Raising a lower bound a few operators at a time: 8 electrons in 6 orbitals of the molecule CC(C)(N)O with its O–H14 bond stretched to 2.50 Å

The molecule C₃H₉NO (SMILES CC(C)(N)O, with its heavy atoms numbered from the left), with its O–H14 bond stretched from 0.96 to 2.50 Å. Bond lengths in Å: C2–O 1.43. We keep 8 electrons in 6 atom-centred combinations of RHF/6-31G* orbitals, and freeze the other 34. They are 1 = sp(C2→O), 2 = sp(O→C2), 3 = sp(O), 4 = p(O→H14), 5 = s(H14), 6 = pz(O).

Let a_p and b_p remove an up and a down electron from orbital p, and E_pq = a_p†a_q + b_p†b_q. Then H = Σ h_pq E_pq + ½ Σ (pq|rs) (E_pq E_rs − δ_qr E_ps) is defined by these rounded integrals, with h_pq = h_qp and (pq|rs) = (qp|rs) = (rs|pq). Any others are set to zero. That can drop small repulsion integrals, apart from their mean field, which we add to h. With that and the rounding, this H is only a model of the active space. Energies are in millihartree.
h11 = −3052, h22 = −5239, h33 = −5190, h44 = −4666, h55 = −1964, h66 = −4767, h12 = −492, h13 = −222, h14 = 16, h15 = −3, h23 = −329, h24 = 35, h25 = 8, h34 = −42, h35 = −17, h45 = 66
(11|11) = 773, (11|22) = 526, (11|33) = 360, (11|44) = 402, (11|55) = 182, (11|66) = 413, (22|22) = 1025, (22|33) = 699, (22|44) = 746, (22|55) = 213, (22|66) = 770, (33|33) = 875, (33|44) = 717, (33|55) = 216, (33|66) = 735, (44|44) = 739, (44|55) = 231, (44|66) = 682, (55|55) = 604, (55|66) = 212, (66|66) = 777
(12|12) = 18, (13|13) = 11, (14|14) = 6, (16|16) = 7, (23|23) = 50, (24|24) = 70, (26|26) = 75, (34|34) = 119, (36|36) = 122, (46|46) = 37
(11|12) = 32, (11|13) = −53, (11|14) = −11, (11|15) = −9, (11|23) = 40, (11|24) = −12, (11|34) = −12, (22|12) = 24, (22|23) = 76, (22|24) = −11, (22|45) = −21, (33|12) = −13, (33|13) = 41, (33|14) = 7, (33|23) = −44, (33|24) = −18, (33|34) = −7, (33|45) = −22, (44|13) = 18, (44|14) = 6, (44|23) = 31, (44|34) = 11, (44|45) = −19, (55|14) = 8, (55|24) = 9, (55|34) = 25, (55|45) = −10, (66|13) = 17, (66|23) = 35, (66|24) = −10, (66|45) = −18
(12|23) = 9, (13|23) = −13, (14|24) = 6, (14|34) = 10, (16|26) = 7, (16|36) = 10, (23|34) = −8, (24|34) = 49, (26|36) = 53, (34|35) = −7

E₀ is the lowest energy of this finite-basis H for 8 electrons with total spin 0. ⟨H⟩ is linear in the moments γ_pq = ⟨E_pq⟩ and Γ(pq|rs) = ⟨E_pq E_rs⟩ − δ_qr γ_ps, the spin-free one- and two-electron reduced density matrices (RDMs). As H is real, we can take the state to be real, with γ_pq = γ_qp and Γ(pq|rs) = Γ(rs|pq) = Γ(qp|sr). Minimizing ⟨H⟩ over all values of the moments that meet a chosen set of necessary conditions is a semidefinite program, and gives a lower bound (the variational 2-RDM method, or bootstrap).

Our operators are the excitations E_pq, the triplet excitations M_pq = √6 b_p†a_q, the singlet pairs S_pq = b_q a_p + b_p a_q, the triplet pairs T_pq = √6 a_q a_p, the hole pairs S† and T†, and c_p = √2 a_p and c†. The square roots only clear fractions. Averaging a state over all directions of its spin leaves γ and Γ unchanged, so we always do so, for trial states too. Then γ and Γ determine the averages of our operators' products. Normal ordering gives
⟨E_pq†E_rs⟩ = δ_pr γ_qs + Γ(qp|rs)
⟨M_pq†M_rs⟩ = 3δ_pr γ_qs − Γ(qp|rs) − 2Γ(qs|rp)
⟨S_pq†S_rs⟩ = Γ(pr|qs) + Γ(ps|qr)
⟨T_pq†T_rs⟩ = Γ(pr|qs) − Γ(ps|qr)
For holes, add 2δ_pq w_rs + 2δ_rs w_pq − δ_ps w_rq − δ_rq w_ps to each Γ(pq|rs), where w = δ − γ.

The N-representability conditions that we impose are:
- Sum rules, two for the number of electrons and one for the total spin: Σ γ_pp = 8, Σ_r Γ(pq|rr) = 7γ_pq and Σ_r Γ(pr|rq) = −2γ_pq.
- Box bounds: 0 ≤ γ_pp ≤ 2, 0 ≤ Γ(pp|qq) ≤ 4, and any other γ is within ±1 and Γ within ±2.
- ⟨A†A⟩ ≥ 0 for each single operator A above.
- The square O†O has ⟨O†O⟩ ≥ 0 for every real combination O of the operators in a chosen basis, so that their moment matrix ⟨A†B⟩ is positive semidefinite. It has a block for each type of operator, and the constant 1 counts as type E. Complete blocks give the P (S, T), Q (S†, T†) and G (E, M) conditions.

This H is small enough to diagonalize, so we do that first. To make a trial state, we take the main kets of the exact lowest state, and optimize and round their amplitudes. This trial state, which we don't normalize, gives an upper bound. In its kets, pq creates the singlet pair a_p†b_q† + a_q†b_p†, and pp creates a_p†b_p†.
ψ = 100|22 33 45 66⟩ + 85|12 33 45 66⟩ + 46|11 33 45 66⟩ + 24|22 33 44 66⟩ + 22|22 33 55 66⟩ + 21|12 33 44 66⟩ + 13|11 33 44 66⟩ + 13|12 33 55 66⟩ − 9|15 22 33 66⟩ + 9|25 33 44 66⟩ + 7|15 33 44 66⟩ − 7|22 35 44 66⟩ − 6|12 35 44 66⟩ + 6|15 24 33 66⟩ + 5|11 25 33 66⟩ + 5|11 33 55 66⟩ − 4|11 35 44 66⟩ − 3|11 22 45 66⟩ − 2|11 23 45 66⟩ − 2|13 22 45 66⟩ − |12 44 55 66⟩
Its energy is U ≈ −21272.582, and its correlation energy, counted from the determinant of its most occupied natural orbitals, is 164. The orbitals hold 0.69, 1.31, 1.99, 1.02, 0.99 and 2.00 electrons. By the gap we mean U minus the lower bound, and by a gain or loss a rise or fall of the lower bound. We also solve with complete blocks beforehand, and use that bound and E₀ to judge our progress and decide when to stop.

We start from 73 operators, and add 10 by a quick search that, after each solve, takes the candidate with the highest estimated gain per operator. That gives this basis:
Block E: 1, E11, E12, E13, E14, E21, E22, E23, E24, E31, E32, E33, E34, E41, E42, E43, E44, E55
Block M: M11, M12, M13, M14, M21, M22, M23, M24, M31, M32, M33, M34, M41, M42, M43, M44, M54, M66
Block S: S11, S12, S13, S14, S15, S22, S23, S24, S33, S34, S44
Block S†: all but S15†, S16†, S25†, S26†, S35†, S36†, S46†, S55† and S56†
Block T: T12, T13, T14, T23, T24, T34, T45
Block T†: all but T16†, T26†, T35†, T36†, T46† and T56†
Block c: all but c5 and c6
Block c†: all but c5† and c6†
The bound is then −21323.8.

At each step we look for single operators or small groups that would rule out the current minimizer, and shortlist them, mainly by cheap estimates that use ψ. We try each candidate by solving again, and keep the one that raises the bound most per operator. Those that we show or work through are picked afterwards: the winner, and a sample that favours large gains and violations. Choices are made before rounding, and ties or very near ties are broken arbitrarily. Gains, losses and computed bounds follow from the rounded gaps, so a very small gain or loss shows as zero. Moments, matrix entries, weights and other diagnostics are each rounded from unrounded values, so they can disagree in the last digits, or show as zero when small. Numbers are computed in floating point unless they are called proved. Proved bounds are rounded outwards, and the windows between them come from the printed numbers, as do percentages. By the minimizer we mean the optimal moments, taken near their analytic centre if they aren't unique.

The dual solution is a certificate: it writes ⟨H⟩ as the bound plus nonnegative terms, such as weighted squares. A term's slack is its value in ψ, so the slacks add up to the gap and show where the bound, or ψ, falls short. In a tight certificate, an operator's square can therefore have a large weight only if the operator nearly annihilates ψ. A certificate's split into squares isn't unique, so squares that we quote in different places can come from different splits. If a square averages to −v at the minimizer, forcing it up to zero should raise the bound by about kv²/2, where k is its stiffness. A new operator often gains more than that, since it allows other squares too. One extra solve gives the stiffness of every square: 1/k = gᵀ(∇²Φ)⁻¹g, where g is the gradient of that average with respect to the independent moments, and Φ = −μ Σ log det is the interior-point solver's barrier, summed over the blocks and scalar inequalities, at the central path's point with μ = gap/200.

Step 1. The gap is 51.2. We try 26 candidates, and show 6.
Terms with most slack, taking at most one from each block: the square of M54 + 0.82 M44 − 0.38 M32 + 0.34 M34 + … with weight 16 has 14; the square of T14† + 0.64 T15† + 0.47 T24† − 0.27 T45† + … with weight 17 has 13; the square of E55 − 0.84 E22 − 0.29 E12 + 0.27 E21 + … with weight 179 has 7.
add | lowest eigenvector of the enlarged matrix | eigenvalue −v | eigenvector's square in ψ | k | kv²/2 | gain
E45 | 0.6 E33 − 0.6 E45 − 0.5 E55 − 0.2 E11 + … | −0.65 | 0.43 | 12 | 2.5 | 20.0
M35 | 0.7 M35 + 0.7 M34 − 0.04 M31 − 0.04 M32 + … | −1.2 | 0.01 | 1.3 | 0.9 | 1.1
M45 | 0.7 M45 + 0.3 M21 − 0.3 M44 − 0.2 M54 + … | −0.39 | 0.035 | 0.14 | <0.1 | 2.4
M52 | 0.6 M21 + 0.5 M52 + 0.4 M11 + 0.2 M42 + … | −0.84 | 0.50 | 0.40 | 0.1 | 1.7
S15† | 0.6 S15† − 0.6 S22† − 0.5 S12† + 0.2 S14† + … | −0.64 | 0.19 | 14 | 2.9 | 1.7
T35† | 0.7 T35† − 0.7 T34† + 0.08 T23† + 0.04 T25† + … | −1.2 | <0.01 | 1.9 | 1.4 | 3.1
We keep E45, which moves an electron from s(H14) to p(O→H14). The new certificate has E45 in the square of E55 + 0.55 E11 + 0.13 E45 − 0.05 E41 − 1.46 + …, with weight 190, and its cross terms with E45 supply −2.5 of the coefficient −6 of γ15 in ⟨H⟩.

Step 2. The gap is 31.2. We try 29 candidates, and show 9.
Slack in each block or other part of the certificate, leaving out any that rounds to zero: single operators 1.7, E 7.2, M 8.3, S 2.7, S† 5.9, T 0.6, T† 4.8.
Terms with most slack: the square of M22 − 0.74 M54 − 0.58 M44 + 0.54 M11 + … with weight 16 has 6; the square of E55 − 0.58 E22 − 0.25 E11 − 0.15 E12 + … with weight 245 has 5.
(a) The minimizer has Γ(44|55) = 1.42 (0.96 in ψ), Γ(45|55) = 0.44 (0.17 in ψ; coefficient −20 in ⟨H⟩, counting every term with this moment), Γ(45|54) = 0.07 (0.93 in ψ; coefficient 0 in ⟨H⟩), γ44 = 1.42, γ45 = 0.52, γ55 = 1.01, Γ(44|44) = 0.89, Γ(44|45) = 0.37 and Γ(55|55) = 0.02. For O = E55 − 0.5 E44 − 0.5 E54,
⟨O†O⟩ = [γ55 + Γ(55|55)] + 0.25[γ44 + Γ(44|44)] + 0.25[γ44 + Γ(45|54)] − Γ(44|55) − [γ45 + Γ(45|55)] + 0.5Γ(44|45) = 1.03 + 0.58 + 0.37 − 1.42 − 0.96 + 0.19 = −0.21, against 0.37 in ψ.
Adding E54 would give the enlarged matrix the lowest eigenvalue −0.18, whose eigenvector's square has stiffness 700, which suggests a gain of 11. It gains 11.9.
(b) The minimizer has Γ(12|51) = 0.38 (0.00 in ψ; coefficient 0 in ⟨H⟩). For A = T12, B = T15 and C = T24,
⟨A†A⟩ = Γ(11|22) − Γ(12|21) = 0.05
⟨A†B⟩ = Γ(11|25) − Γ(12|51) = −0.24, ⟨B†B⟩ = Γ(11|55) − Γ(15|51) = 1.09
⟨A†C⟩ = Γ(12|24) − Γ(14|22) = 0.32, ⟨B†C⟩ = Γ(12|54) − Γ(14|52) = 0.64, ⟨C†C⟩ = Γ(22|44) − Γ(24|42) = 2.84
So O = A + 0.3B − 0.2C has ⟨O†O⟩ = −0.087, against 0.082 in ψ.
Adding T15 would give eigenvalue −0.10 and stiffness 98, so we expect 0.5. It gains 1.3.
Gains from other candidates: M15 → 1.7; M35 → 1.2; M45 → 11.1; M51 → 2.0; M52 → 2.2; S25 → 0.2; S15† → 2.7.
We keep E54, which moves an electron from p(O→H14) to s(H14). The new certificate has E54 in the square of E55 − 0.52 E11 + 0.27 E33 − 0.19 E54 − 0.67 + …, with weight 118, and its cross terms with E54 supply −12 of the coefficient −44 of Γ(33|45) in ⟨H⟩.

Step 3. The gap is 19.27. We try 29 candidates, and show 9.
Slack by part: E 10.1, M 2.4, S 2.5, S† 3.2, T 0.3, T† 0.8.
Terms with most slack: the square of E11 + 0.56 E32 + 0.42 E31 − 1.3 + … with weight 21 has 7.9; the square of S15 − 0.87 S11 − 0.35 S14 + 0.07 S12 + … with weight 5.5 has 2.4.
The off-diagonal moments that lower the minimizer's energy most, relative to ψ, are Γ(34|43) = −1.13 (−1.01 in ψ; coefficient 119 in ⟨H⟩), Γ(33|45) = 1.04 (0.81 in ψ; coefficient −44 in ⟨H⟩) and Γ(24|42) = −0.81 (−0.71 in ψ; coefficient 70 in ⟨H⟩).
The minimizer has Γ(33|66) = 3.71 (3.99 in ψ) and Γ(56|65) = −0.72 (−0.99 in ψ; coefficient 0 in ⟨H⟩). For A = T36†, B = T56† and C = T26†,
⟨A†A⟩ = 6 − 3γ33 − 3γ66 + Γ(33|66) − Γ(36|63) = 0
⟨A†B⟩ = −3γ35 + Γ(35|66) − Γ(36|65) = −0.20, ⟨B†B⟩ = 6 − 3γ55 − 3γ66 + Γ(55|66) − Γ(56|65) = 0
⟨A†C⟩ = −3γ23 + Γ(23|66) − Γ(26|63) = 0.03, ⟨B†C⟩ = −3γ25 + Γ(25|66) − Γ(26|65) = 0.09, ⟨C†C⟩ = 6 − 3γ22 − 3γ66 + Γ(22|66) − Γ(26|62) = 0.14
So O = A + B − 0.3C has ⟨O†O⟩ = −0.46, against 0 in ψ.
Adding T26†, T36† and T56† would give eigenvalue −0.21 and stiffness 0.43, so we expect 0.01. They gain 0.31, though none of them helps alone.
Other candidates:
add | eigenvector | −v | in ψ | k | kv²/2 | gain
E52 | 0.6 E21 − 0.4 E52 + 0.4 E11 − 0.3 E55 + … | −0.19 | 0.14 | 1.2 | 0.02 | 1.71
M15 | 0.7 M12 + 0.4 M22 + 0.3 M21 + 0.3 M15 + … | −0.16 | 0.16 | 0.074 | <0.01 | 1.01
M45 | 0.7 M45 − 0.7 M54 − 0.2 M44 + 0.05 M34 + … | −3.4 | 0.06 | 3.8 | 22 | 9.12
S25† | 0.7 S22† + 0.4 S25† + 0.3 S44† + 0.3 S12† + … | −0.072 | 0.060 | 0.044 | <0.01 | 0.16
S35† | 0.7 S35† − 0.6 S44† + 0.4 S23† + 0.2 S13† + … | −0.15 | 0.005 | 0.085 | <0.01 | 0.95
S55† | 0.7 S55† + 0.7 S44† + 0.2 S45† + … | −2.3 | 0.05 | 8.7 | 23 | 8.29
T15 | 0.8 T12 − 0.3 T13 + 0.3 T15 + 0.2 T23 + … | −0.087 | 0.070 | 28 | 0.11 | 0.64
T15, T25 | 0.6 T15 + 0.5 T12 − 0.4 T13 − 0.4 T25 + … | −0.21 | 0.024 | 4.8 | 0.11 | 0.70
We keep M45, which moves an electron from s(H14) to p(O→H14) and flips its spin. To see why M45 and M44 go together, note that M45|12 33 55 66⟩ = M44|12 33 45 66⟩. These kets have amplitudes 13 and 85 in ψ, so they cancel in M45 − 0.15 M44. Its square averages to 0.022 in ψ, against 0.11 for M45 alone. The new certificate has M45 in the square of M11 + 0.96 M22 − 0.93 M45 − 0.26 M33 + 0.22 M44 + …, with weight 10, and its cross terms with M45 supply −10 of the coefficient −14 of Γ(34|53) in ⟨H⟩.

Step 4. The gap is 10.15. We try 29 candidates, and show 10.
Terms with most slack: the square of S15 − 0.88 S11 − 0.45 S24 + 0.16 S14 + … with weight 5.4 has 2.4; the square of S33† + 0.79 S66† − 0.44 S34† + 0.32 S23† + … with weight 71 has 1.6; the square of E11 + 0.47 E21 − 0.3 E55 − 0.7 + … with weight 303 has 1.0.
Off the diagonal, the energy is lowered most by Γ(34|43) = −1.09 (−1.01 in ψ; coefficient 119 in ⟨H⟩), Γ(24|42) = −0.79 (−0.71 in ψ; coefficient 70 in ⟨H⟩), Γ(26|26) = −0.04 (0.00 in ψ; coefficient 75 in ⟨H⟩) and Γ(11|15) = 0.13 (0.00 in ψ; coefficient −18 in ⟨H⟩).
The minimizer has Γ(12|51) = 0.31 (0.00 in ψ; coefficient 0 in ⟨H⟩). For A = T12, B = T14 and C = T15,
⟨A†A⟩ = Γ(11|22) − Γ(12|21) = 0.021
⟨A†B⟩ = Γ(11|24) − Γ(12|41) = 0.130, ⟨B†B⟩ = Γ(11|44) − Γ(14|41) = 1.09
⟨A†C⟩ = Γ(11|25) − Γ(12|51) = −0.144, ⟨B†C⟩ = Γ(11|45) − Γ(14|51) = 0.36, ⟨C†C⟩ = Γ(11|55) − Γ(15|51) = 1.10
So O = A − 0.2B + 0.2C has ⟨O†O⟩ = −0.030, against 0.033 in ψ.
Adding T15 would give eigenvalue −0.044 and stiffness 34, so we expect 0.03. It gains 0.26.
Other candidates:
add | eigenvector | −v | in ψ | k | kv²/2 | gain
E25 | 0.6 E21 − 0.5 E55 − 0.4 E25 + 0.3 E11 + … | −0.065 | 0.087 | 0.12 | <0.01 | 0.00
E51 | 0.6 E21 − 0.6 E51 + 0.4 E11 − 0.2 E22 + … | −0.23 | 0.085 | 0.86 | 0.02 | 2.19
M25 | 0.5 M25 + 0.5 M22 + 0.4 M11 + 0.3 M12 + … | −0.33 | 0.25 | 0.009 | <0.01 | 0.05
M35 | 0.7 M35 − 0.4 M31 + 0.3 M34 − 0.3 M32 + … | −0.16 | 0.009 | 0.0090 | <0.01 | 0.26
M51 | 0.7 M21 + 0.5 M51 + 0.4 M11 + 0.2 M31 + … | −0.41 | 0.21 | 0.30 | 0.03 | 1.72
M52 | 0.7 M21 + 0.5 M52 + 0.5 M11 − 0.2 M12 + … | −0.65 | 0.36 | 0.10 | 0.02 | 1.94
M53 | 0.5 M21 − 0.4 M31 − 0.4 M23 + 0.1 M53 + … | −0.028 | 0.042 | 0.26 | <0.01 | 0.10
S15† | 0.6 S15† − 0.5 S22† − 0.5 S12† − 0.2 S11† + … | −0.60 | 0.18 | 65 | 12 | 2.15
S55† | 0.7 S55† − 0.5 S33† + 0.3 S34† + 0.3 S45† + … | −0.033 | 0.0048 | 0.0081 | <0.01 | 0.01
We keep E51, which moves an electron from sp(C2→O) to s(H14).

Step 5. The gap is 7.96. We try 27 candidates, and show 8.
(a) The minimizer has Γ(13|53) = −0.38 (0.00 in ψ; coefficient 0 in ⟨H⟩). For A = M35, B = M13 and C = M23,
⟨A†A⟩ = 3γ55 − 2Γ(33|55) − Γ(35|53) = 0.01
⟨A†B⟩ = −3Γ(13|53) = 1.14, ⟨B†B⟩ = 3γ33 − 2Γ(11|33) − Γ(13|31) = 3.89
⟨A†C⟩ = −3Γ(23|53) = 0, ⟨B†C⟩ = −2Γ(12|33) − Γ(13|32) = −2.76, ⟨C†C⟩ = 3γ33 − 2Γ(22|33) − Γ(23|32) = 2.08
So O = A − 0.6B − 0.6C has ⟨O†O⟩ = −1.2, against 0.16 in ψ.
Adding M35 would give eigenvalue −0.73 and stiffness 0.0047, so we expect less than 0.01. It gains 0.42.
(b) The minimizer has Γ(16|16) = −0.09 (0.00 in ψ; coefficient 7 in ⟨H⟩) and Γ(16|26) = 0.08 (0.00 in ψ; coefficient 14 in ⟨H⟩). For A = S11, B = S12, C = S13 and D = S66,
⟨A†A⟩ = 2Γ(11|11) = 0.327
⟨A†B⟩ = 2Γ(11|12) = 0.5803, ⟨B†B⟩ = Γ(11|22) + Γ(12|21) = 1.061
⟨A†C⟩ = 2Γ(11|13) = 0.044, ⟨B†C⟩ = Γ(11|23) + Γ(12|31) = −0.024, ⟨C†C⟩ = Γ(11|33) + Γ(13|31) = 0.69
⟨A†D⟩ = 2Γ(16|16) = −0.187, ⟨B†D⟩ = 2Γ(16|26) = 0.15, ⟨C†D⟩ = 2Γ(16|36) = 0.00, ⟨D†D⟩ = 2Γ(66|66) = 3.68
So O = A − 0.6B − 0.1C + 0.07D has ⟨O†O⟩ = −0.013, against 0.026 in ψ.
Adding S66 would give eigenvalue −0.017 and stiffness 160, so we expect 0.02. It gains 1.00.
Gains from other candidates: E25 → 0.04; E35 → 0.40; E53 → 0.09; M51 → 0.33; S15† → 0.13; T25 → 0.17.
We keep S66, which takes a singlet pair from pz(O).

Step 6. The gap is 6.96. We try 29 candidates, and show 7.
Slack by part: E 2.8, M 1.3, S 0.8, S† 1.6, T 0.1, T† 0.4.
Terms with most slack: the square of S33† − 0.94 S34† + 0.41 S23† + 0.3 S22† + … with weight 102 has 1.1; the square of E41 − 0.93 E42 + 0.57 E55 − 0.57 E11 + … with weight 31 has 1.0.
Off the diagonal, the energy is lowered most by Γ(34|43) = −1.06 (−1.01 in ψ; coefficient 119 in ⟨H⟩), Γ(24|42) = −0.77 (−0.71 in ψ; coefficient 70 in ⟨H⟩), Γ(33|45) = 0.87 (0.81 in ψ; coefficient −44 in ⟨H⟩) and Γ(26|26) = −0.020 (0.000 in ψ; coefficient 75 in ⟨H⟩).
add | eigenvector | −v | in ψ | k | kv²/2 | gain
E35 | 0.7 E35 + 0.5 E23 + 0.4 E13 − 0.2 E31 + … | −0.14 | 0.016 | 0.035 | <0.01 | 0.29
E56, E61 | E61 + 0.3 E56 | −0.10 | 0.090 | 8.9 | 0.04 | 0.04
M35 | 0.7 M35 − 0.5 M23 − 0.4 M13 + 0.2 M34 + … | −0.39 | 0.046 | 0.0038 | <0.01 | 0.33
M51 | 0.8 M45 + 0.5 M51 + 0.2 M42 − 0.1 M44 + … | −0.47 | 0.23 | 0.50 | 0.06 | 0.20
S15† | 0.7 S66† + 0.6 S15† + 0.4 S33† + 0.1 S14† + … | −0.62 | 0.19 | 1.2 | 0.23 | 0.16
S35† | 0.7 S35† − 0.5 S34† − 0.5 S13† − 0.1 S23† + … | −0.042 | 0.0017 | 0.054 | <0.01 | 0.30
T35† | 0.7 T35† − 0.6 T34† − 0.3 T13† + 0.2 T23† + … | −0.091 | 0.0017 | 0.14 | <0.01 | 0.51
We keep T35†, which puts a triplet pair into sp(O) and s(H14). Since T35† puts an electron into the nearly full sp(O), it nearly annihilates ψ, and its square averages to only 0.0019 there. The new certificate has T35† in the square of T35† + 0.49 T45† + 0.35 T25† + 0.19 T15† + …, with weight 31, and its cross terms with T35† supply 30 of the coefficient 50 of Γ(34|55) in ⟨H⟩.

Step 7. The gap is 6.45. We try 28 candidates, and show 7.
add | eigenvector | −v | in ψ | k | kv²/2 | gain
E15 | 0.6 E55 − 0.4 E11 + 0.3 E24 + 0.2 E15 + … | −0.026 | 0.034 | 15 | 0.01 | 0.34
M51 | 0.8 M45 + 0.5 M51 + 0.1 M42 + 0.1 M54 + … | −0.49 | 0.24 | 0.55 | 0.07 | 0.16
S15† | 0.7 S66† + 0.6 S15† + 0.4 S33† + 0.1 S14† + … | −0.61 | 0.18 | 1.1 | 0.20 | 0.14
S35† | 0.7 S35† − 0.4 S23† − 0.3 S12† − 0.3 S22† + … | −0.0091 | 0.0016 | 0.014 | <0.01 | 0.02
S55† | 0.7 S55† − 0.5 S14† − 0.3 S24† + 0.2 S45† + … | −0.38 | 0.065 | 0.014 | <0.01 | 0.09
T15 | 0.9 T12 − 0.2 T13 − 0.2 T24 + 0.1 T15 + … | −0.0041 | 0.012 | 680 | 0.01 | 0.01
T15, T25 | 0.5 T15 + 0.5 T14 − 0.4 T25 − 0.3 T24 + … | −0.037 | 0.032 | 44 | 0.03 | 0.08
We keep E15, which moves an electron from s(H14) to sp(C2→O).

Step 8. The gap is 6.11. We try 26 candidates, and show 8.
add | eigenvector | −v | in ψ | k | kv²/2 | gain
E52 | 0.7 E51 − 0.4 E52 − 0.3 E32 − 0.3 E11 + … | −0.049 | 0.021 | 0.22 | <0.01 | 0.22
M15 | 0.7 M45 + 0.4 M34 − 0.3 M66 − 0.1 M15 + … | −0.015 | 0.010 | 360 | 0.04 | 0.13
M16, M65 | M65 − 0.2 M16 | −0.25 | 0.22 | 0.80 | 0.03 | 0.05
M35 | 0.7 M35 − 0.5 M23 − 0.4 M13 + 0.09 M21 + … | −0.42 | 0.049 | 0.0032 | <0.01 | 0.15
M51 | 0.6 M21 − 0.5 M31 + 0.4 M12 − 0.2 M51 + … | −0.042 | 0.037 | 76 | 0.07 | 0.14
S15† | 0.7 S66† + 0.6 S15† + 0.4 S33† + 0.1 S14† + … | −0.61 | 0.18 | 0.64 | 0.12 | 0.14
S55† | 0.7 S55† + 0.5 S11† + 0.4 S12† − 0.3 S22† + … | −0.15 | 0.007 | 0.0083 | <0.01 | 0.01
T26†, T56† | 0.8 T56† − 0.6 T26† | −0.043 | 0 | 50 | 0.05 | 0.11
We keep E52, which moves an electron from sp(O→C2) to s(H14). The operator E52 − 1.4 E51 takes an electron from the antibonding combination of sp(O→C2) and sp(C2→O), φ2 − 1.4φ1 (where φ_p is orbital p), which holds only 0.02 electrons. So its square averages to only 0.053 in ψ, against 0.72 for E52 alone. The new certificate has E52 in the square of E51 − 0.55 E52 − 0.49 E41 + 0.49 E42 + …, with weight 9.2.

Step 9. The gap is 5.89. We try 26 candidates, and show 8.
add | eigenvector | −v | in ψ | k | kv²/2 | gain
E25 | 0.6 E25 + 0.6 E51 + 0.4 E15 − 0.2 E55 + … | −0.15 | 0.030 | 0.24 | <0.01 | 0.18
M15 | 0.7 M45 − 0.4 M66 + 0.3 M34 − 0.1 M15 + … | −0.014 | 0.010 | 370 | 0.04 | 0.12
M15, M25 | 0.6 M54 − 0.6 M25 − 0.4 M15 + 0.2 M44 + … | −0.34 | 0.035 | 0.36 | 0.02 | 0.34
M15, M25, M51 | 0.7 M25 − 0.5 M54 + 0.4 M15 − 0.3 M51 + … | −0.53 | 0.10 | 0.16 | 0.02 | 0.40
S15† | 0.7 S66† + 0.6 S15† + 0.5 S33† + 0.1 S14† + … | −0.45 | 0.17 | 0.43 | 0.04 | 0.05
S55† | 0.7 S55† + 0.5 S12† + 0.4 S24† + 0.4 S11† + … | −0.47 | 0.010 | 0.18 | 0.02 | 0.04
T26†, T36†, T56† | 0.7 T56† − 0.5 T26† + 0.4 T36† | −0.036 | 0 | 62 | 0.04 | 0.11
T26†, T56† | 0.8 T56† − 0.6 T26† | −0.029 | 0 | 91 | 0.04 | 0.05
We keep E25, which moves an electron from s(H14) to sp(O→C2). The operator E25 + 0.7 E15 puts an electron into the bonding combination of sp(O→C2) and sp(C2→O), φ2 + 0.7φ1, which already holds 1.98 electrons. So its square averages to only 0.033 in ψ, against 0.40 for E25 alone. The new certificate has E25 in the square of E25 + 0.9 E15 + 0.28 E44 − 0.5 + …, with weight 6.6.

Step 10. The gap is 5.71. We try 32 candidates, and show 10.
(a) The minimizer has γ35 = 0.010 (−0.017 in ψ; coefficient −34 in ⟨H⟩). For A = T56†, B = T36† and C = T16†,
⟨A†A⟩ = 6 − 3γ55 − 3γ66 + Γ(55|66) − Γ(56|65) = 0
⟨A†B⟩ = −3γ35 + Γ(35|66) − Γ(36|65) = −0.019, ⟨B†B⟩ = 6 − 3γ33 − 3γ66 + Γ(33|66) − Γ(36|63) = 0
⟨A†C⟩ = −3γ15 + Γ(15|66) − Γ(16|65) = −0.012, ⟨B†C⟩ = −3γ13 + Γ(13|66) − Γ(16|63) = −0.005, ⟨C†C⟩ = 6 − 3γ11 − 3γ66 + Γ(11|66) − Γ(16|61) = 0.04
So O = A + 0.9B + 0.3C has ⟨O†O⟩ = −0.041, against 0 in ψ.
Adding T16†, T36† and T56† would give eigenvalue −0.021 and stiffness 36, so we expect 0.01. They gain 0.04, though none of them helps alone.
(b) The minimizer has Γ(33|44) = 2.063 (2.029 in ψ) and Γ(35|44) = 0.001 (−0.034 in ψ; coefficient 0 in ⟨H⟩). For A = M34, B = M45, C = M54 and D = M25,
⟨A†A⟩ = 3γ44 − 2Γ(33|44) − Γ(34|43) = 0.0263
⟨A†B⟩ = −3Γ(34|54) = −0.0431, ⟨B†B⟩ = 3γ55 − 2Γ(44|55) − Γ(45|54) = 0.119
⟨A†C⟩ = −Γ(34|45) − 2Γ(35|44) = 0.029, ⟨B†C⟩ = −3Γ(45|45) = −0.128, ⟨C†C⟩ = 3γ44 − 2Γ(44|55) − Γ(45|54) = 0.279
⟨A†D⟩ = −2Γ(23|45) − Γ(25|43) = −0.020, ⟨B†D⟩ = −2Γ(24|55) − Γ(25|54) = −0.105, ⟨C†D⟩ = −3Γ(25|45) = −0.145, ⟨D†D⟩ = 3γ55 − 2Γ(22|55) − Γ(25|52) = 0.92
So O = A + 0.9B + 0.4C + 0.2D has ⟨O†O⟩ = −0.011, against 0.023 in ψ.
Adding M25 would give eigenvalue −0.022 and stiffness 120, so we expect 0.03. It gains 0.14.
Gains from other candidates: M15 → 0.10; M35 → 0.05; S55 → 0.00; S15† → 0.03; S35† → 0.01; S55† → 0.09; T26†, T36† and T56† → 0.08; T46† and T56† → 0.01.
We keep M25, which moves an electron from s(H14) to sp(O→C2) and flips its spin.

Step 11. The gap is 5.57. We try 21 candidates, and show 11.
(a) The minimizer has Γ(25|45) = 0.019 (0.000 in ψ; coefficient 0 in ⟨H⟩) and Γ(15|45) = 0.025 (0.000 in ψ; coefficient 0 in ⟨H⟩). For A = M25, B = M54, C = M15 and D = M44,
⟨A†A⟩ = 3γ55 − 2Γ(22|55) − Γ(25|52) = 0.921
⟨A†B⟩ = −3Γ(25|45) = −0.056, ⟨B†B⟩ = 3γ44 − 2Γ(44|55) − Γ(45|54) = 0.27
⟨A†C⟩ = −2Γ(12|55) − Γ(15|52) = −1.348, ⟨B†C⟩ = −3Γ(15|45) = −0.074, ⟨C†C⟩ = 3γ55 − 2Γ(11|55) − Γ(15|51) = 2.03
⟨A†D⟩ = −2Γ(24|45) − Γ(25|44) = −0.02, ⟨B†D⟩ = −3Γ(44|45) = −0.72, ⟨C†D⟩ = −2Γ(14|45) − Γ(15|44) = 0.02, ⟨D†D⟩ = 3γ44 − 3Γ(44|44) = 2.76
So O = A + 0.8B + 0.7C + 0.2D has ⟨O†O⟩ = −0.094, against 0.055 in ψ.
Adding M15 would give eigenvalue −0.066 and stiffness 16, so we expect 0.03. It gains 0.22.
(b) The minimizer has γ44 = 1.038 (1.020 in ψ) and Γ(45|66) = 0.834 (0.808 in ψ; coefficient −36 in ⟨H⟩). For A = T46† and B = T56†,
⟨A†A⟩ = 6 − 3γ44 − 3γ66 + Γ(44|66) − Γ(46|64) = 0
⟨A†B⟩ = −3γ45 + Γ(45|66) − Γ(46|65) = 0.008, ⟨B†B⟩ = 6 − 3γ55 − 3γ66 + Γ(55|66) − Γ(56|65) = 0
So O = A − B has ⟨O†O⟩ = −0.016, against 0 in ψ.
Adding T46† and T56† would give eigenvalue −0.0078 and stiffness 430, so we expect 0.01. They gain 0.02, though neither helps alone.
Gains from other candidates: E35 → 0.05; M35 → 0.03; M53 → 0.07; M61 and M65 → 0.03; S25 → 0.02; S55 → 0.01; S15† → 0.01; S55† → 0.06; T16†, T36† and T56† → 0.05.
We keep M15, which moves an electron from s(H14) to sp(C2→O) and flips its spin. The operator M15 + 1.4 M25 puts an electron into the bonding combination of sp(C2→O) and sp(O→C2), φ1 + 1.4φ2, which already holds 1.98 electrons. So its square averages to only 0.068 in ψ, against 2.0 for M15 alone. The new certificate has M15 in the square of M34 + 0.63 M11 + 0.58 M24 − 0.55 M25 − 0.43 M15 + 0.25 M45 + …, with weight 11, and its cross terms with M15 supply 4.5 of the coefficient 16 of Γ(14|55) in ⟨H⟩.

Step 12. The gap is 5.35. We try 19 candidates, and show 11.
(a) The minimizer has Γ(33|35) = 0.008 (−0.017 in ψ; coefficient 0 in ⟨H⟩). For A = M35, B = M33 and C = M43,
⟨A†A⟩ = 3γ55 − 2Γ(33|55) − Γ(35|53) = 0.006
⟨A†B⟩ = 3γ35 − 3Γ(33|35) = −0.0034, ⟨B†B⟩ = 3γ33 − 3Γ(33|33) = 0.020
⟨A†C⟩ = −3Γ(34|35) = −0.114, ⟨B†C⟩ = −3Γ(33|34) = −0.191, ⟨C†C⟩ = 3γ33 − 2Γ(33|44) − Γ(34|43) = 2.89
So O = A + 0.8B + 0.1C has ⟨O†O⟩ = −0.011, against 0.0080 in ψ.
Adding M35 would give eigenvalue −0.023 and stiffness 0.017, so we expect less than 0.01. It gains 0.16.
(b) The minimizer has Γ(15|25) = −0.024 (0.000 in ψ; coefficient 0 in ⟨H⟩) and Γ(25|25) = −0.015 (0.000 in ψ; coefficient 0 in ⟨H⟩). For A = S55†, B = S22†, C = S12† and D = S45†,
⟨A†A⟩ = 4 − 4γ55 + 2Γ(55|55) = 0.117
⟨A†B⟩ = 2Γ(25|25) = −0.029, ⟨B†B⟩ = 4 − 4γ22 + 2Γ(22|22) = 0.324
⟨A†C⟩ = 2Γ(15|25) = −0.048, ⟨B†C⟩ = −2γ12 + 2Γ(12|22) = −0.580, ⟨C†C⟩ = 2 − γ11 − γ22 + Γ(11|22) + Γ(12|21) = 1.06
⟨A†D⟩ = −2γ45 + 2Γ(45|55) = −0.47, ⟨B†D⟩ = 2Γ(24|25) = 0.03, ⟨C†D⟩ = Γ(14|25) + Γ(15|24) = 0.01, ⟨D†D⟩ = 2 − γ44 − γ55 + Γ(44|55) + Γ(45|54) = 1.84
So O = A + 0.8B + 0.5C + 0.2D has ⟨O†O⟩ = −0.072, against 0.011 in ψ.
Adding S55† would give eigenvalue −0.048 and stiffness 0.017, so we expect less than 0.01. It gains 0.06.
Gains from other candidates: M51 → 0.04; M51 and M52 → 0.08; M52 → 0.06; M53 → 0.02; S25 → 0.00; S45 → 0.01; S55 → 0.00; S15† → 0.00; T36† and T56† → 0.00.
We keep M35, which moves an electron from s(H14) to sp(O) and flips its spin. Since M35 puts an electron into the nearly full sp(O), it nearly annihilates ψ, and its square averages to only 0.0021 there. The new certificate has M35 in the square of M35 + 0.33 M25 + 0.23 M15 − 0.18 M45 + …, with weight 46, and its cross terms with M35 supply 34 of the coefficient 50 of Γ(34|55) in ⟨H⟩.

Step 13. The gap is 5.19. We try 25 candidates, and show 8.
Off the diagonal, the energy is lowered most by Γ(24|42) = −0.747 (−0.714 in ψ; coefficient 70 in ⟨H⟩), γ13 = 0.0040 (0.0008 in ψ; coefficient −444 in ⟨H⟩), Γ(26|26) = −0.017 (0.000 in ψ; coefficient 75 in ⟨H⟩) and Γ(33|45) = 0.837 (0.808 in ψ; coefficient −44 in ⟨H⟩).
add | eigenvector | −v | in ψ | k | kv²/2 | gain
E35 | 0.7 E35 + 0.3 E21 + 0.3 E11 − 0.2 E22 + … | −0.0078 | 0.0028 | 0.42 | <0.01 | 0.14
E53 | 0.5 E55 + 0.5 E34 − 0.5 E11 − 0.05 E53 + … | −0.0017 | 0.0031 | 1400 | <0.01 | 0.11
E61, E65 | 0.9 E61 − 0.4 E65 | −0.0029 | 0 | 390 | <0.01 | 0.00
M52 | 0.7 M32 + 0.4 M34 − 0.3 M45 + 0.08 M52 + … | −0.0053 | 0.0065 | 2.4 | <0.01 | 0.11
M61, M65 | 0.8 M65 + 0.5 M61 | −0.0080 | 0 | 270 | 0.01 | 0.02
S45 | 0.6 S12 − 0.6 S11 − 0.3 S44 + 0.08 S45 + … | −0.0036 | 0.0040 | 1500 | 0.01 | 0.04
S55† | 0.7 S55† + 0.4 S12† − 0.4 S33† + 0.2 S11† + … | −0.036 | 0.0015 | 0.011 | <0.01 | 0.10
T46†, T56† | 0.7 T46† − 0.7 T56† | −0.0087 | 0 | 440 | 0.02 | 0.02
We keep E35, which moves an electron from s(H14) to sp(O). Note that E35|12 35 44 66⟩ = E45|12 33 45 66⟩. These kets have amplitudes −6 and 85 in ψ, so they cancel in E35 + 0.071 E45. Its square averages to 0.00089 in ψ, against 0.011 for E35 alone. The new certificate has E35 in the square of E35 + 0.38 E25 + 0.37 E15 − 0.15 E34 + 0.07 E45 + …, with weight 46, and its cross terms with E35 supply −14 of the coefficient −14 of Γ(34|53) in ⟨H⟩.

Step 14. The gap is 5.05. We try 18 candidates, and show 10.
Terms with most slack: the square of S33† + 0.55 S66† − 0.45 S34† + 0.36 S22† + … with weight 90 has 0.6; the square of E55 − 0.4 E32 + 0.39 E33 − 1.22 + … with weight 111 has 0.5; the square of M35 − 0.55 M11 − 0.51 M21 + 0.44 M25 + … with weight 44 has 0.5.
add | eigenvector | −v | in ψ | k | kv²/2 | gain
E53 | 0.6 E55 + 0.4 E34 − 0.3 E22 − 0.04 E53 + … | −0.0012 | 0.0033 | 16 | <0.01 | 0.17
E61, E62 | 0.8 E61 − 0.6 E62 | −0.0025 | 0 | 5700 | 0.02 | 0.05
M51 | 0.6 M31 + 0.4 M45 + 0.3 M32 + 0.09 M51 + … | −0.0040 | 0.0067 | 1800 | 0.01 | 0.11
M51, M52 | 0.6 M45 + 0.5 M51 − 0.4 M52 − 0.3 M35 + … | −0.029 | 0.019 | 10 | <0.01 | 0.13
M52 | 0.6 M31 + 0.5 M32 + 0.3 M35 + 0.07 M52 + … | −0.0039 | 0.0055 | 1700 | 0.01 | 0.10
S45 | 0.6 S12 − 0.6 S11 − 0.3 S44 + 0.09 S45 + … | −0.0046 | 0.0042 | 2000 | 0.02 | 0.07
S55 | 0.6 S55 + 0.5 S12 − 0.5 S11 − 0.2 S44 + … | −0.072 | 0.0074 | 2.5 | 0.01 | 0.02
S35† | 0.6 S35† − 0.5 S24† − 0.4 S66† − 0.3 S14† + … | −0.0017 | 0.0050 | 0.014 | <0.01 | 0.02
S55† | 0.7 S55† − 0.3 S33† + 0.3 S12† − 0.3 S23† + … | −0.038 | 0.0026 | 0.011 | <0.01 | 0.10
T16†, T46†, T56† | 0.7 T46† − 0.7 T56† − 0.3 T16† | −0.013 | 0 | 530 | 0.04 | 0.09
We keep E53, which moves an electron from sp(O) to s(H14).

Step 15. The gap is 4.88. We try 26 candidates, and show 7.
Slack by part: E 1.98, M 1.25, S 0.41, S† 0.90, T† 0.34.
add | eigenvector | −v | in ψ | k | kv²/2 | gain
E26, E61, E62 | 0.8 E61 − 0.6 E62 − 0.05 E26 | −0.0042 | 0.0017 | 6000 | 0.05 | 0.13
M51 | 0.6 M31 + 0.4 M32 + 0.3 M45 + 0.07 M51 + … | −0.0029 | 0.0036 | 2900 | 0.01 | 0.09
M53 | 0.5 M34 + 0.4 M33 + 0.4 M35 + 0.04 M53 + … | −0.0020 | 0.0070 | 1900 | <0.01 | 0.03
S45 | 0.6 S12 − 0.6 S11 − 0.3 S44 + 0.09 S45 + … | −0.0045 | 0.0040 | 1800 | 0.02 | 0.06
S15† | 0.8 S66† + 0.3 S24† + 0.3 S14† + 0.09 S15† + … | −0.0030 | 0.0073 | 34 | <0.01 | 0.02
S55† | 0.7 S55† − 0.3 S22† + 0.3 S11† − 0.3 S66† + … | −0.019 | 0.0034 | 0.020 | <0.01 | 0.05
T16†, T46†, T56† | 0.7 T46† − 0.7 T56† − 0.3 T16† | −0.011 | 0 | 580 | 0.04 | 0.08
We keep M51, which moves an electron from sp(C2→O) to s(H14) and flips its spin.

Step 16. The gap is 4.79. We try 22 candidates, and show 7.
Gains from some candidates: M16 and M65 → 0.00; S25 → 0.01; S45 → 0.06; S55 → 0.01; S15† and S25† → 0.11; S55† → 0.05; T16†, T46† and T56† → 0.07.
A larger group can help where its members can't. So when progress is slow, we may also add many of a block's operators at once, and repeatedly drop those that the certificate needs least. Of the groups along the way that are small enough for one step (never over 14) and keep over 15% of the gain that the pruning starts with, we take the one that gains most per operator. Blocks that are hardly violated or lack fewer than four operators are left out. A dash means that the operators added gain too little to be worth pruning, or that pruning left no such group.
block | lowest eigenvalue if complete | missing operators | gain from all | group left by pruning | its gain | per operator
E | −0.010 | 11 | 0.16 | E26, E61, E62, E64 | 0.14 | 0.035
M | −0.055 | 13 | 0.10 | – | – | –
S | −0.051 | 9 | 0.08 | – | – | –
S† | −0.060 | 9 | 0.82 | S16†, S26†, S36† | 0.61 | 0.20
T† | −0.010 | 5 | 0.10 | – | – | –
We keep S16†, S26† and S36†.

With 18 operators added, the bound is −21276.76 and the gap is 4.18. We stop here, because little is left to gain in this way.

To judge what completing one block would gain, we can add up kv²/2 over the negative eigenvectors that it would have at the last minimizer:
block | lowest eigenvalue | Σ kv²/2 | gain
E | −0.011 | <0.01 | 0.07
M | −0.029 | <0.01 | 0.07
S | −0.041 | <0.01 | 0.08
S† | −0.040 | <0.01 | 0.21
T | 0.0021 | 0 | 0.00
T† | −0.011 | 0.04 | 0.09
Completing every block, which gives all of P, Q and G, would leave a gap of 3.75. Adding the T1 and T2 conditions as well, ⟨O†O + OO†⟩ ≥ 0 for every cubic O, would leave 1.111.

To see which of the first 15 choices still matter, we take each out of the final basis in turn:
operators | gain when added | loss if removed now
E45 | 20.0 | 31.8
E54 | 11.9 | 6.47
M45 | 9.12 | 6.85
E51 | 2.19 | 0.29
S66 | 1.00 | 0.35
T35† | 0.51 | 0.01
E15 | 0.34 | 0.56
E52 | 0.22 | 0.28
E25 | 0.18 | 0.51
M25 | 0.14 | 0.08
M15 | 0.22 | 0.04
M35 | 0.16 | 0.05
E35 | 0.14 | 0.47
E53 | 0.17 | 0.14
M51 | 0.09 | 0.06

Call an orbital full if it holds over 1.5 electrons in ψ, empty if under 0.5, and otherwise half-full. This is what the bound loses when a whole class of operators is taken out of the basis, leaving aside the constant and any linear operators:
block | takes electrons from | puts them into | operators | loss
E | half-full | half-full | 16 | 148.4
E | full | half-full | 4 | 1.35
E | half-full | full | 4 | 1.06
E | full | full | 1 | 0.12
M | half-full | half-full | 14 | 13.52
M | full | half-full | 3 | 0.33
M | half-full | full | 4 | 0.35
M | full | full | 2 | 0.67
S | half-full, half-full | – | 7 | 0.92
S | full, half-full | – | 3 | 0.17
S | full, full | – | 2 | 0.40
S† | – | half-full, half-full | 7 | 123.1
S† | – | full, half-full | 5 | 139.6
S† | – | full, full | 3 | 307
T | half-full, half-full | – | 4 | 0.00
T | full, half-full | – | 3 | 0.00
T† | – | half-full, half-full | 6 | 0.12
T† | – | full, half-full | 4 | 0.07

A cheaper search takes the candidate with the highest score per operator at each step, without trying the others. Let −v be the lowest eigenvalue that the candidate's block would have at the minimizer, and s the average in ψ of that eigenvector's square. To offset the factors √6, we divide the violations in blocks M, T and T† by 3 before comparing them. From the same start, each score picks up to 13 operators, and stops sooner if it finds no candidate that fits. These are its picks, and the gap after each:
By the violation v: S55† → 35.8; S15† → 33.9; E45 → 28.00; S45 and S55 → 11.58; S35† → 11.06; E35 → 10.62; S25 → 10.33; S25† → 9.38; E54 → 7.39; M45 → 7.19; E51 and E52 → 6.45.
By the relative violation v/(v + s): T35† → 48.1; S35† → 48.0; M45 → 45.2; S55† → 18.46; M35 → 17.89; E35 → 17.01; S15† → 14.60; S25† → 14.15; S25 → 13.21; S55 → 13.02; S45 → 11.98; E45 → 8.44; E54 → 6.69.
By their product v²/(v + s): S55† → 35.8; E35 → 33.8; S15† → 31.8; S25 → 30.0; S45 and S55 → 16.94; S25† → 15.57; S35† → 15.08; M45 → 13.26; E45 → 9.25; E54 → 7.19; E51 and E52 → 6.45.
The search above left 5.05 after 13 operators.

The sum-of-squares certificate for the conditions that we chose, rounded to rational numbers and verified in exact arithmetic, proves E₀ ≥ −21276.77. These are some of its main squares:
weight | operator | slack
381 | E11 + 0.51 E21 + 0.45 E32 − 1.72 + … | 0.32
333 | E55 − 0.24 E22 + 0.15 E33 − 0.99 + … | 0.42
213 | E22 − 0.56 E21 + 0.3 E12 − 1.41 + … | 0.16
72 | M21 − 0.81 M22 + 0.39 M31 − 0.3 M12 + … | 0.27
44 | M11 − 0.47 M12 − 0.46 M32 + 0.41 M22 + … | 0.31
43 | S12 − 0.93 S11 − 0.4 S22 − 0.13 S14 + … | 0.33

With the trial state, we have proved −21276.77 ≤ E₀ ≤ −21272.58, a window of 4.19, or 2.6% of ψ's correlation energy. Our earlier diagonalization gave E₀ ≈ −21273.67, so the lower bound is off by 3.10 and the upper by 1.09.